A one-dimensional cluster ABC with contact forces

The real line holds one particle A of mass 1, one particle B of mass 1 and one particle C of mass 2. H = Σpᵢ²/2mᵢ + Σgᵢⱼδ(xᵢ − xⱼ) over three pairs (ħ = 1), where g(AB) = −4, g(AC) = 1 and g(BC) = −4. Is ABC stable, and where is the bottom E of its spectrum?

Decimal bounds, including those on the margin of stability, are rounded outwards (lower ones down, upper ones up). Percentages come from the printed bounds.

A pair of reduced mass μ has the cusp exp(−κ|x|), with κ = −μg: κ(AB) = 4 × 1/2 = 2, κ(AC) = −1 × 2/3 = −2/3 and κ(BC) = 4 × 2/3 = 8/3. So AB is bound at −½ × 2 × 4 = −4 and BC is bound at −½ × 8/3 × 4 = −16/3.

Hall–Post: the internal kinetic energy is the sum of the pairs' relative ones with weights (mᵢ + mⱼ)/4, and each weight divides that pair's energy. Dropping the AC repulsion leaves E ≥ −4/(1/2) − (16/3)/(3/4) = −136/9 ≥ −15.1112.

Barta: E is at least the least Hψ/ψ of any positive ψ. The product ψ of the three cusps cancels every δ, and decays in each gap at the rate a = Σκ of the pairs spanning it. With vᵢ = −∂ᵢ ln ψ/mᵢ, the three orderings up to reflection have
ordering | a | v | Hψ/ψ = −Σ½mv² | probability
ABC | 4/3, 2 | −4/3, −2/3, 1 | −8/9 − 2/9 − 1 = −19/9 | 7/12
ACB | 4/3, 14/3 | −4/3, −5/3, 14/3 | −8/9 − 25/9 − 98/9 = −131/9 | 1/4
BAC | 14/3, 2 | −14/3, 8/3, 1 | −98/9 − 32/9 − 1 = −139/9 | 1/6
The least value, in BAC, proves E ≥ −139/9 ≥ −15.4445. The probabilities go as 1/Πa, and averaging gives E ≤ −67/9 ≤ −7.4444.

The v need not be a gradient. Squaring ∂ᵢ + mᵢvᵢ proves E ≥ −max Σ½mv² whenever the separation speeds of two neighbours, before and after their exchange, add up to at least −2g: 8 for AB, −2 for AC and 8 for BC. The optimum rounds to this, with v reversed and negated in mirror images.
ordering | v | Σ½mv²
ABC | −3.1, −0.92, 2.01 | 9.2683
ACB | −1.01, −1.35, 3.72 | 9.25175
BAC | −3.54, 2.28, 0.62 | 9.2494
In ACB, for instance, AC has −0.34 − 1.66 = −2 with CAB and CB has 5.07 + 2.93 = 8 with ABC. Hence E ≥ −9.2683.

For an upper bound, let the rate in a gap depend freely on the two groups that it separates: a = 2 for A–BC, 4.2 for B–AC and 2.8 for C–AB.
ordering | probability | v | Σ½mv² | contacts Σga
ABC | 0.4667 | −2, −0.8, 1.4 | 4.280 | −8 − 11.2 = −19.2
ACB | 0.3111 | −2, −1.1, 4.2 | 12.03 | 2 − 16.8 = −14.8
BAC | 0.2222 | −4.2, 1.4, 1.4 | 11.76 | −16.8 + 2.8 = −14
The unrounded entries give E ≤ −8.3222, and sums of 3, 8 and 24 such functions give −8.4497, −8.5702 and −8.5899 (0.48 s).

Against E ≤ −8.5899, relative gaps are 76% for Hall–Post, 80% for Barta and 7.8% for the unrounded v, whose bound is −9.2567 (5 ms). Dropping the AC repulsion lowers that to −10.260. Uncertified, the optimum's multipliers (and the trial state) give probability 0.338 (0.425) to ABC, 0.366 (0.335) to ACB and 0.296 (0.240) to BAC, while ⟨δ⟩ is 2.10 (1.94) for AB, 0.74 (1.14) for AC and 2.72 (2.64) for BC.

Thresholds are −16/3 for A + BC, −4 for C + AB and 0 for B + AC. So ABC is stable, by at least 3.2565 and at most 3.9234, against A + BC.